A random-field ferromagnet on the honeycomb lattice, repeating every 18 sites

The infinite honeycomb lattice consists of the integer points (x, y) with x − y not divisible by 3, with metric R² = x² + xy + y². Spins σ = ±1 have H = −Σ J σσ′ − Σ η σ, with bonds on the pairs at R² = 1. The couplings have periods (3,3) and (−3,6). A cell's sites are a (1,0), b (0,1), c (2,1), d (0,2), e (1,2), f (3,2), g (−1,3), h (1,3), i (2,3), j (−1,4), k (0,4), l (2,4), m (−2,5), n (0,5), o (1,5), p (−1,6), q (1,6), r (0,7). Two letters name a bond, which may cross into the next cell. Unless listed, J = 1 and η = 0.

Sample 1: η = −2 on j; η = 2 on b, d, q; η = −3 on e, f, i; η = 3 on a, p, r.
Sample 2: η = −1 on b, d, f, l; η = 1 on n, p; η = −2 on r; η = 2 on g; η = 3 on c.
Sample 3: η = −1 on o; η = 1 on b; η = −2 on f, i; η = 2 on j, n; η = −3 on g, l.
Sample 4: η = −2 on h; η = −3 on g; η = 3 on m, p, q.

Bound each sample's ground-state energy per cell, E₀, over all configurations of the infinite lattice.

Per cell, E = −S + 2W, where S is the sum of the strengths |J| and |η|, and W is that sum over the broken (positive) terms. A path of bonds between opposite fields, written [a…b], must break a bond or an end's field. If such paths are weighted so that those through each term add to at most its strength, their total weight is at most W. Those tried here repeat no letter and have at most 6 terms.

Sample 1 has S = 53. Its shortest candidates have 3 terms ([de], [fr]), and the best weights give W ≥ 2. Breaking de, fr in every cell would pay for these, but gives [amj] no break. Allowing up to 4, 5 terms (12, 32 candidates) gives 6, 7.
The certificate puts weight 1 on [de], [fr], [amf], [bli], [dgj], [ecr], [jknp]. So E₀ ≥ −53 + 2·7 = −39.
Setting σ = −1 only on e, f, h, i, j, k, m breaks am, ce, de, fr, gj, il, kn, so W = 7 and E₀ = −39. The shortest paths proved 29% of W. A ground state can break terms with spare strength only at zero density, and here these are ab, ap, bd, cp, eh, fi, gq, hi, hk, jm, lo, no, oq, qr, a, b, e, f, i, p, q, r.

Sample 2 has S = 40. Its shortest candidates have 3 terms ([cr], [dg]), and the best weights give W ≥ 2. Breaking cr, dg in every cell would pay for these, but gives [bap] no break. Allowing up to 4, 5 terms (9, 25 candidates) gives 5, 6.
The certificate puts weight 1 on [cr], [bdg], [ced], [gqr], [lon], [fmap]. So E₀ ≥ −40 + 2·6 = −28.
Setting σ = +1 on the whole cell breaks b, d, f, l, r (a single letter is a field), so W = 6 and E₀ = −28. The shortest paths proved 33% of W. Strength is spare on ab, bl, cp, eh, fi, fr, gj, hi, hk, il, jk, jm, kn, np, oq, c.

Sample 3 has S = 43. Its shortest candidates have 3 terms ([bl], [gj], [no]), and the best weights give W ≥ 3. Breaking bl, gj, no in every cell would pay for these, but gives [bdg] no break. Allowing up to 4, 5 terms (8, 18 candidates) gives 4, 5.
The certificate puts weight 1 on [bl], [gj], [no], [fmj], [ihkn]. So E₀ ≥ −43 + 2·5 = −33.
Setting σ = −1 on the whole cell breaks b, j, n, so W = 5 and E₀ = −33. The shortest paths proved 60% of W. Strength is spare on ab, am, ap, bd, ce, cp, cr, de, dg, eh, fi, fr, gq, il, jk, lo, np, oq, qr, f, g, i, l.

Sample 4 has S = 41. Its shortest candidate has 3 terms ([gq]), and the best weights give W ≥ 1. Breaking gq in every cell would pay for it, but gives [gjm] no break. Allowing up to 4, 5, 6 terms (2, 6, 20 candidates) gives 2, 4, 5.
The certificate puts weight 1 on [gq], [gjm], [hecp], [hknp], [gdbap]. So E₀ ≥ −41 + 2·5 = −31.
Setting σ = +1 on the whole cell breaks g, h, so W = 5 and E₀ = −31. The shortest paths proved 20% of W. Strength is spare on am, bl, cr, de, fi, fm, fr, hi, il, jk, lo, no, oq, qr, m, q.

All this took 0.1 s.